Counting the levels of an attractive power law

In the continuum in three dimensions, H = −∇² + V(r) (ħ = 1, mass ½), with V(r) = −1/r^(4/3). For E = −0.00004, −0.0001 and −0.0006, limit the number N(ℓ) of levels below E with angular momentum ℓ, and the total Σ(2ℓ + 1)N(ℓ).

Limits and their constants are rounded outwards to the digits shown (lower ones down, upper ones up), before being turned into whole counts. The tables' limits and the percentages come from the printed numbers.

In t = ln r, N(ℓ) counts the levels of −d²/dt² − q below −λ², where λ = ℓ + ½ and q = r²(E − V). At E = −0.00004, q = r^(2/3) − 0.00004r², which peaks at r ≈ 870 and vanishes at 1990. As q ≤ 60.86 ≤ 8.5², only ℓ ≤ 7 can count (Hardy). Each nodal interval needs its own share of ∫q₊^p dt, where q₊ = max(q, 0) (Bargmann for p = 1, otherwise Glaser–Martin–Grosse–Thirring):
∫q₊ dt ≈ 158.11, times 1/2, gives N ≤ 79.06/λ
∫q₊² dt ≈ 6250.0, times 3/16, gives N ≤ 1172/λ³
∫q₊⁴ dt ≈ 1.5625×10⁷, times 945/8192, gives N ≤ 1803000/λ⁷
∫√q₊ dt ≈ 32.971, times 2/π, gives N ≤ 20.99, as V is monotonic (Calogero–Cohn)
Solvable wells in t, with y ∝ r^b, give both limits. Morse's c + A(2y − y²) has ⌈(√A − √(λ² − c))/|b| − ½⌉ levels. A negative count means none. Interval arithmetic proves:
(a) Aimed at ℓ = 0, y = r/870 allows q ≥ 60(2y − y²), so N ≥ ⌈7.245 − λ⌉.
(b) Aimed at ℓ = 5, y = (r/870)^(3/4) allows q ≤ 0.86 + 60(2y − y²), so N ≤ ⌈9.828 − 4√(λ² − 0.86)/3⌉ for λ² > 0.86.
(c) Aimed at ℓ = 0, y = (r/810)^(3/4) allows q ≤ 0.18 + 64(2y − y²), so N ≤ ⌈61/6 − 4√(λ² − 0.18)/3⌉.
The table has the three integral limits that depend on λ, which are to be rounded down, and the lettered ones, which are to be rounded up. Then come the range that all the limits prove, Calogero and Cohn's included, and the true N from a validated node count.
ℓ | p=1 | p=2 | p=4 | (a) | (b) | (c) | proved | N
0 | 158.2 | 9380 | 231000000 | 6.74 | none | 9.82 | 7–10 | 10
1 | 52.8 | 348 | 106000 | 5.74 | 8.26 | 8.25 | 6–9 | 8
2 | 31.7 | 75.1 | 2960 | 4.74 | 6.74 | 6.89 | 5–7 | 7
3 | 22.6 | 27.4 | 281 | 3.74 | 5.33 | 5.54 | 4–6 | 6
4 | 17.6 | 12.9 | 48.3 | 2.74 | 3.96 | 4.20 | 3–4 | 4
5 | 14.4 | 7.05 | 11.9 | 1.74 | 2.60 | 2.86 | 2–3 | 3
6 | 12.2 | 4.27 | 3.68 | 0.74 | 1.25 | 1.52 | 1–2 | 2
7 | 10.6 | 2.78 | 1.36 | −0.26 | −0.09 | 0.19 | 0 | 0
The total, 206, is bracketed by 7 + 18 + 25 + 28 + 27 + 22 + 13 = 140 and 10 + 27 + 35 + 42 + 36 + 33 + 26 = 209. For ℓ ≤ 7, Bargmann alone allows 1236, and all the integrals 559. Numerically, as λ rises from ½, N drops at λ ≈ 0.67, 1.36, 2.06, 2.78, 3.51, 4.26, 5.02, 5.80, 6.59 and 7.39. These have Σλ ≈ 39.44 and Σλ³ ≈ 1165, which are 50% and 99% of their Lieb–Thirring limits, 79.06 and 1172.

At E = −0.0001, q = r^(2/3) − 0.0001r², which peaks at r ≈ 440 and vanishes at 1000. As q ≤ 38.5 ≤ 6.5², only ℓ ≤ 5 can count. The integrals are about 100.000001, 2500.0, 2500000 and 26.221, so N ≤ 50.01/λ, 468.8/λ³, 288400/λ⁷ and 16.70.
(a) Aimed at ℓ = 0, y = r/440 allows q ≥ 38(2y − y²), so N ≥ ⌈5.664 − λ⌉.
(b) Aimed at ℓ = 4, y = (r/440)^(3/4) allows q ≤ 0.5 + 38(2y − y²), so N ≤ ⌈7.720 − 4√(λ² − 0.5)/3⌉ for λ² > 0.5.
(c) Aimed at ℓ = 0, y = (r/400)^(3/4) allows q ≤ 0.08 + 42(2y − y²), so N ≤ ⌈8.141 − 4√(λ² − 0.08)/3⌉.
ℓ | p=1 | p=2 | p=4 | (a) | (b) | (c) | proved | N
0 | 100.1 | 3760 | 37000000 | 5.16 | none | 7.60 | 6–8 | 8
1 | 33.4 | 139 | 16900 | 4.16 | 5.96 | 6.18 | 5–6 | 6
2 | 20.1 | 30.1 | 473 | 3.16 | 4.53 | 4.83 | 4–5 | 5
3 | 14.3 | 10.94 | 44.9 | 2.16 | 3.15 | 3.49 | 3–4 | 3
4 | 11.2 | 5.15 | 7.72 | 1.16 | 1.80 | 2.16 | 2 | 2
5 | 9.10 | 2.82 | 1.90 | 0.16 | 0.45 | 0.82 | 1 | 1
The total, 101, is bracketed by 6 + 15 + 20 + 21 + 18 + 11 = 91 and 8 + 18 + 25 + 28 + 18 + 11 = 108.

At E = −0.0006, q = r^(2/3) − 0.0006r², which peaks at r ≈ 110 and vanishes at 261. As q ≤ 15.72 ≤ 4.5², only ℓ ≤ 3 can count. The integrals are about 40.825, 416.67, 69444 and 16.753, so N ≤ 20.42/λ, 78.13/λ³, 8011/λ⁷ and 10.67.
(a) Aimed at ℓ = 2, y = r/110 allows q ≥ −0.33 + 16(2y − y²), so N ≥ ⌈3.500 − √(λ² + 0.33)⌉.
(b) Aimed at ℓ = 0, y = r/120 allows q ≥ 15(2y − y²), so N ≥ ⌈3.372 − λ⌉.
(c) Aimed at ℓ = 0, y = (r/110)^(3/4) allows q ≤ 0.08 + 16(2y − y²), so N ≤ ⌈29/6 − 4√(λ² − 0.08)/3⌉.
ℓ | p=1 | p=2 | p=4 | (a) | (b) | (c) | proved | N
0 | 40.9 | 626 | 1030000 | 2.73 | 2.87 | 4.29 | 3–5 | 5
1 | 13.7 | 23.2 | 469 | 1.89 | 1.87 | 2.87 | 2–3 | 3
2 | 8.17 | 5.01 | 13.2 | 0.93 | 0.87 | 1.53 | 1–2 | 2
3 | 5.84 | 1.83 | 1.25 | −0.05 | −0.13 | 0.19 | 0–1 | 1
The total, 31, is bracketed by 3 + 6 + 5 = 14 and 5 + 9 + 10 + 7 = 31.